Hydrogen in a hard sphere with a field gradient and a magnetic field

In atomic units and without spin, H = ½(p + A)² − 1/r + 20(2z² − x² − y²), with A = 4(−y, x, 0), in the continuum ball r < 1, with ψ = 0 at its wall. Enclose E, the lowest level with L_z = −1 and odd parity in z. Levels are counted within that sector.

Bounds are rounded outwards (lower ones and floors down, upper ones up). Gaps come from the printed numbers.

Split off U = 20(2z² − x² − y²) + 8(x² + y²), which is at least −20 in the ball. The rest, including 4L_z, separates, and local energies bound its first levels:
level | orbital | at least | with U = −20
1 | 3d | 10.96 | −9.04
2 | 5g | 28.03 | 8.03
3 | 4d | 35.31 | 15.31
4 | 7i | 49.91 | 29.91
5 | 6g | 62.75 | 42.75

Try f = r²(1 − r)Y(2, −1), where Y(ℓ, m) are normalized spherical harmonics with Condon–Shortley signs.
  (2z² − x² − y²)Y(2, −1) = r²[(2/7)Y(2, −1) + (2√6/7)Y(4, −1)], and ⟨r²⟩ = 28/55.
  (x² + y²)Y(2, −1) = r²[(4/7)Y(2, −1) − (2√6/21)Y(4, −1)], and ⟨r²⟩ = 28/55.
With ⟨½p²⟩ = 18 and ⟨1/r⟩ = 3/2, E ≤ 18 − 1.5 − 4 + 32/11 + 128/55 ≤ 17.74, and the variance is 209.0. Temple's bound E ≥ ⟨H⟩ − variance/(ρ − ⟨H⟩) needs a floor ρ under level 2 but above ⟨H⟩, and 8.03 is too low.

To raise it, replace U by sU − 20(1 − s), so that every level rises with s. A floor ρ for one level then stays valid at larger s. There, each negative root of (H − ρ)v = μ(H − ρ)²v in a basis gives a floor ρ + 1/μ for one of the levels below (Lehmann). With 56 polynomials, and each s chosen beforehand from their Ritz values:
s | floor used | new floors, from level 1 | seconds, given the matrices
0.45 | 42.75 for level 5 | 1.60, 19.62, 26.26, 42.24 | 0.003
1 | 42.24 for level 4 | 13.80, 32.47, 40.23 | 0.003
With ρ = 32.47 as the floor for level 2, the single function f gives E ≥ 17.736 − 209.0/14.73 ≥ 3. Four orthogonal functions, each normalized, do better:
function | row of H | row of H² | coefficient
r²(1 − r)Y(2, −1) | 17.736, 8.770, 6.574, 0 | 523.603, 986.183, 436.718, 211.360 | 100
r²(1 − r)(r − 7/10)Y(2, −1) | 8.770, 46.999, 4.078, 5.041 | 986.183, 4074.319, 556.697, 932.067 | −23
r⁴(1 − r)Y(4, −1) | 6.574, 4.078, 41.863, 19.795 | 436.718, 556.697, 2833.014, 4855.797 | −18
r⁴(1 − r)(r − 11/14)Y(4, −1) | 0, 5.041, 19.795, 91.085 | 211.360, 932.067, 4855.797, 17195.272 | 5
That mixture has ⟨H⟩ ≈ 152708.862/10878 ≈ 14.038, ⟨H²⟩ ≈ 2214382.733/10878 ≈ 203.565 and variance 6.50, so 13.68 ≤ E ≤ 14.04.

Lehmann's lower bound is Temple's for the best mixture. Here it and Ritz's upper bound use polynomials in r, x, y and z that vanish at the wall, and Δ ≈ 18.7 is the distance to level 2.
degree | functions | Lehmann from 32.47 | Ritz | gap/Δ | seconds, given the matrices
3 | 1 | 3 | 18 | 0.80 | 0.003
4 | 2 | 13.3 | 15.4 | 0.11 | 0.004
5 | 4 | 13.60 | 14.28 | 0.036 | 0.004
6 | 6 | 13.77 | 13.88 | 0.0059 | 0.004
7 | 9 | 13.798 | 13.826 | 0.0015 | 0.003
9 | 16 | 13.79993 | 13.80068 | 4.0e-5 | 0.003
11 | 25 | 13.800089 | 13.800131 | 2.2e-6 | 0.004
13 | 36 | 13.80012457 | 13.80012504 | 2.5e-8 | 0.005
The first floor, 8.03, is below E itself.

The best function has ⟨2z² − x² − y²⟩ ≈ −0.0441 (f has 0.145) and ⟨x² + y²⟩ ≈ 0.301 (f has 0.291), and its largest weights are 0.9271 on Y(2, −1), 0.0710 on Y(4, −1), 0.0018 on Y(6, −1), 2.2e-5 on Y(8, −1) and 1.5e-7 on Y(10, −1) (uncertified).

Scaling the applied fields:
factor | steps in s | level 2's floor before | after | lower | upper
0.1 | 1 | 29.63 | 32.09 | 14.8103 | 14.8104
0.3 | 1 | 24.83 | 31.82 | 14.4877 | 14.4878
0.7 | 2 | 15.23 | 32.31 | 13.9588 | 13.9589
1 | 2 | 8.03 | 32.47 | 13.8001 | 13.8002
1.3 | 3 | 0.83 | 31.36 | 13.9370 | 13.9371